Consistent marginals for a spin-½ chain with XIZ, ZIX and XX terms

Each site n ∈ ℤ has a spin ½, with Pauli matrices Xₙ, Yₙ, Zₙ, and

H = Σₙ [−XₙZₙ₊₂ − ZₙXₙ₊₂ + 0.5 XₙXₙ₊₁].

Bound the ground-state energy per site, e, by requiring a cluster's density matrix to look translation invariant.

Gaps and percentages come from the printed, rounded numbers, unless stated otherwise.

On sites 1…5, sharing each term equally among its copies gives

K = −(1/3) (X₁Z₃ + X₂Z₄ + X₃Z₅ + Z₁X₃ + Z₂X₄ + Z₃X₅) + (1/8) (X₁X₂ + X₂X₃ + X₃X₄ + X₄X₅),

whose translates add up to H. The lowest of the 32 levels of K is −1.6682. So e ≥ −1.669 (bounds are verified and rounded outwards). Averaged over translations, the true state has the same reduced density matrix (marginal) on sites 1…4 and on 2…5, and minimizing ⟨K⟩ under that condition raises the bound to −1.516. To see what matters, each row below requires one more operator to have the same mean on all its copies in the cluster. Each was picked for its gain and simplicity, from up to 13 tried at that step.

operator | copies' means in the previous optimal density matrix | e ≥ | part of the full gain so far | lost if only this row is dropped (from unrounded values)
YₙYₙ₊₂ | 0.48, 0.87, 0.48 | −1.611 | 38% | 59%
XₙXₙ₊₂ | 0.15, 0.34, 0.15 | −1.600 | 45% | 13%
ZₙZₙ₊₂ | 0.01, 0.24, 0.01 | −1.589 | 52% | 5%
XₙXₙ₊₁ | −0.43, −0.29, −0.29, −0.43 | −1.582 | 57% | 9%
ZₙZₙ₊₁ | −0.33, −0.20, −0.20, −0.33 | −1.574 | 62% | 5%

The multipliers of these conditions add terms that cancel between translates. Rounded, they give the certificate

K′ = −0.33 X₁Z₃ − 0.34 X₂Z₄ − 0.33 X₃Z₅ − 0.33 Z₁X₃ − 0.34 Z₂X₄ − 0.33 Z₃X₅ + 0.03 X₁X₂ + 0.22 X₂X₃ + 0.22 X₃X₄ + 0.03 X₄X₅ − 0.15 Y₁Y₃ + 0.3 Y₂Y₄ − 0.15 Y₃Y₅ − 0.05 X₁X₃ + 0.1 X₂X₄ − 0.05 X₃X₅ − 0.03 Z₁Z₃ + 0.06 Z₂Z₄ − 0.03 Z₃Z₅ − 0.06 Z₁Z₂ + 0.06 Z₂Z₃ + 0.06 Z₃Z₄ − 0.06 Z₄Z₅.

The lowest of the 32 levels of K′ is −1.5754. So e ≥ −1.576. The last row's −1.574 uses the multipliers before rounding, and the full −1.516 uses all the conditions, in separate certificates.

Matrix-product states of bond dimension χ give e ≤ −1.360 (χ = 2), −1.442 (χ = 4) and −1.444 (χ = 8 to 32). The best product state found has −1.281, so the correlation energy is about 0.163. The table's three lower bounds impose no condition, equal means for the terms of H, and equal marginals. The gap from the third to −1.444 is given relative to the correlation energy.

cluster | states | no condition | terms of H | marginals | gap | time
1, 2, 3 | 8 | −2.062 | −2.062 | −2.032 | 361% | 0.3 s
1…4 | 16 | −2.042 | −2.032 | −2.032 | 361% | 0.01 s
1…5 | 32 | −1.669 | −1.592 | −1.516 | 44% | 0.03 s
1…6 | 64 | −1.578 | −1.547 | −1.503 | 36% | 0.1 s
1…7 | 128 | −1.559 | −1.516 | −1.499 | 34% | 3 s

Hence −1.499 ≤ e ≤ −1.444. The lower bound comes from the marginals on sites 1…7, by a separate certificate that is not printed. On sites 1…7, operators outside H close 24% of the gap left at −1.516.

uncertified mean | optimum on 5 spins | on 7 | trial state
XₙZₙ₊₂ | 0.667 | 0.665 | 0.604
ZₙXₙ₊₂ | 0.667 | 0.665 | 0.604
XₙXₙ₊₁ | −0.363 | −0.336 | −0.471
YₙYₙ₊₂ | 0.402 | 0.405 | 0.297
XₙXₙ₊₂ | 0.207 | 0.206 | 0.360
ZₙZₙ₊₂ | 0.061 | 0.066 | 0.174
ZₙZₙ₊₁ | −0.268 | −0.258 | −0.329

The optimum has entropy 1.74 bits on sites 1…5 but 1.94 on 1…4, a drop that no translation-invariant state can have. On 1…7 the drop is 0.74 bits.

With coefficient g on O = XₙXₙ₊₁, equal marginals within sites 1…6 and freshly optimized trial states with χ ≤ 16 give:

g | e ≥ | e ≤ | product state | gap | ⟨O⟩ at the optimum | in the trial state
0.25 | −1.437 | −1.339 | −1.133 | 48% | −0.179 | −0.360
0.5 | −1.503 | −1.444 | −1.281 | 36% | −0.345 | −0.471
0.75 | −1.607 | −1.573 | −1.443 | 26% | −0.480 | −0.557
1 | −1.741 | −1.721 | −1.618 | 19% | −0.587 | −0.629
1.5 | −2.0720 | −2.0654 | −2.0000 | 10% | −0.726 | −0.740